Dicke model of 50 qubits with a diamagnetic term and a direct dipole coupling

N = 50 qubits with Pauli matrices X, Y, Z couple to an untruncated mode through q = a + a† and y = ΣXᵢ/√N. In units of a's quantum,
H = a†a + 0.25ΣZᵢ + 0.25q² + qy + 0.25y².
Enclose the ground energy E over all spin sectors, and ⟨q²⟩.

Bounds are rounded outwards (lower ones down, upper ones up), and product states' energies are rounded up. Gaps come from the printed numbers.

With |A|² = A†A, a†a = |a − a†|²/4 + q²/4 − 1/2, so the commuting coordinates x = (q, y) have the potential xᵀKx/4, with K = [2, 2; 2, 1]. The qubits' splitting is Δ = 0.5. If their total spin were an oscillator (Holstein–Primakoff), the squared frequencies would be the eigenvalues of diag(1, 0.5)(K + diag(0, 0.5)), so z² − 2.75z − 0.5 = 0 and z ≈ −0.171, 2.92. A negative root means that ⟨X⟩ = 0 is unstable at large N, so there is no estimate. A product state with ⟨X⟩ = 0.872, and each mode in its best Gaussian state, gives E ≤ −15.3566. Ritz's method on 3321 permutation-symmetric states about ⟨X⟩ = 0 gives E ≤ −15.4318, a gain of C ≈ 0.0752.

From below, subtract |A|²/4 for one operator A on each mode and each qubit, as if the ground state were a Gaussian in x.
For a: A = (a − a†) + 1.368q + 1.367y. Its commutator leaves (1.368 − 1)/2 = 0.184.
For a qubit: A = −icY + 1.001(X − y/√50) + (0.355q + 0.361y)/√50. Its own X has the weight 1.001 + (0.361 − 1.001)/50 = 0.9882, so c = 0.5/0.9882 ≈ 0.50597 makes the commutator supply 0.25Z. In the sum over the group, Σ(X − y/√N)² = N − y² and its cross terms cancel, so the group costs 50(c² + 1.001²)/4 ≤ 15.7251.
Let W's rows be the linear forms in x that end each A. What is left of K is
K + diag(0, 1.001²) − WᵀW = [0.002551, 0.001789; 0.001789, 0.002991].
That is positive semidefinite, with the nonzero pivots 0.0026, 0.0017, so E ≥ 0.184 − 15.7251 = −15.5411.

With more digits, and with parts of W left out:
restriction | lower bound | gap/C | time
no x in the mode's A (adiabatic) | −16.074 | 8.5 | 10 ms
W diagonal | −16.247 | 11 | 10 ms
no q in the qubits' A | −15.547 | 1.5 | 10 ms
no y in the mode's A | −16.068 | 8.5 | 10 ms
no restriction | −15.5224 | 1.2 | 10 ms

Re-optimized squares give H + 0.05q² ≥ −13.9243 and H − 0.05q² ≥ −17.7535. Subtracting E ≤ −15.4318 and dividing shows 30.15 ≤ ⟨q²⟩ ≤ 46.434 in the ground state, where a's vacuum has 1.

With one thing changed, and C taken afresh in each row:
change | product state's ⟨X⟩ | its energy | oscillator estimate | E | gap/C
mode–qubit couplings × 0.25 | 0 | −12.04289 | −12.12137 | [−12.12115, −12.12102] | 0.0017
× 0.5 | 0 | −12.04289 | −12.16028 | [−12.16020, −12.16008] | 0.0010
× 0.75 | 0 | −12.04289 | −12.25316 | [−12.25351, −12.25326] | 0.0012
× 1.5 | 0.99 | −44.4306 | unstable | [−44.4713, −44.4373] | 5.1
× 2 | 0.997 | −87.7347 | unstable | [−87.7575, −87.7397] | 3.6
each N × 4 | 0.867 | −62.230 | unstable | [−62.397, −62.306] | 1.2
each N × 20 | 0.866 | −312.230 | unstable | [−312.397, −312.306] | 1.2